Bound states of a network with two attractive vertices and four leads

The wires are AB, AD, BC, BD, CF, DE, EF of length 1; AF, CE of length 2. Half-infinite leads start at B, D and F (two of them). A continuous ψ has the energy ∫ψ′² + Σαψ(vertex)², with α = −1/2 at B and E; α = 0 at A, C, D and F. Count the levels λ = −κ² below the continuum, and bound them.

Bounds on λ and κ are rounded outwards (lower ones down, upper ones up), and for the supersolution κ coth κℓ is rounded down and κ/sinh κℓ up. Percentages and factors come from the printed bounds, and are rounded up.

For given vertex values, named after the vertices, the least energy is approached with ψ linear on the wires and nearly constant on the leads:

5A²/2 + 5B²/2 + 5C²/2 + 3D² + 2E² + 5F²/2 − 2AB − 2AD − AF − 2BC − 2BD − CE − 2CF − 2DE − 2EF
= (5/2)(A − 2B/5 − 2D/5 − F/5)² + (21/10)(B − 10C/21 − 2D/3 − 2F/21)² + (85/42)(C − 28D/85 − 21E/85 − 46F/85)² + (123/85)(D − 33E/41 − 59F/123)² + (77/82)(E − 150F/77)² − (487/231)F².

With one negative square, there is exactly one negative level.

Cutting every wire at its midpoint lowers all levels, and forcing ψ = 0 at a vertex's neighbours raises the lowest. Either way, each attractive vertex is left at the centre of a star, whose κ solves one equation.

vertex | cut star | pinned star
B | κ[1 + 3 tanh(κ/2)] = 1/2, κ ≤ 0.335 | unbound: Σ1/ℓ = 3 ≥ 1/2
E | κ[2 tanh(κ/2) + tanh(κ)] = 1/2, κ ≤ 0.514 | unbound: Σ1/ℓ = 5/2 ≥ 1/2

So λ₁ ≥ −0.265. No pinned star binds, though the network does.

For given vertex values, the least energy plus κ²∫ψ² is a quadratic form. Its matrix Q has the diagonal α + κ×(leads) + Σκ coth κℓ and the off-diagonals −κ/sinh κℓ. At κ = 0.2, (κ coth κℓ, κ/sinh κℓ) is (1.013, 0.994) for ℓ = 1; (0.526, 0.487) for ℓ = 2. Rounded down and applied to (85, 94, 86, 86, 100, 77), Q gives

A: 2.552×85 − 0.994×(94 + 86) − 0.487×77 = 0.501
B: 2.739×94 − 0.994×(85 + 86 + 86) = 2.008
C: 2.552×86 − 0.994×(94 + 77) − 0.487×100 = 0.798
D: 3.239×86 − 0.994×(85 + 94 + 100) = 1.228
E: 2.052×100 − 0.487×86 − 0.994×(86 + 77) = 1.296
F: 2.952×77 − 0.487×85 − 0.994×(86 + 100) = 1.025

Such a positive vector with no negative row (a supersolution) makes Q positive semidefinite, so λ₁ ≥ −0.04. In general Q has one negative pivot for each level below −κ². Take the pivots from A to F.

At κ = 0.188 they are 2.55, 2.34, 2.12, 1.85, 1.25, 0.00017, and at 0.187 the negative one is F's −0.0098, so −0.03535 ≤ λ₁ ≤ −0.03496.

Against that upper bound, κ² of the deepest cut star overstates the binding energy by at most a factor of 7.6, and the supersolution, with κ set just above the numerical ground state's, overstates it by at most 15%.

With R the inverse of the zero-energy form's matrix, changing one α by −1/Rᵥᵥ makes that form singular, and a level passes through zero.

vertex | α | Rᵥᵥ | the count becomes
A | 0 | −229/487 | 0 for α ≥ 487/229 ≈ 2.13
B | −1/2 | −358/487 | 0 for α ≥ 154/179 ≈ 0.860
C | 0 | −252/487 | 0 for α ≥ 487/252 ≈ 1.93
D | 0 | −296/487 | 0 for α ≥ 487/296 ≈ 1.65
E | −1/2 | −358/487 | 0 for α ≥ 154/179 ≈ 0.860
F | 0 | −231/487 | 0 for α ≥ 487/231 ≈ 2.11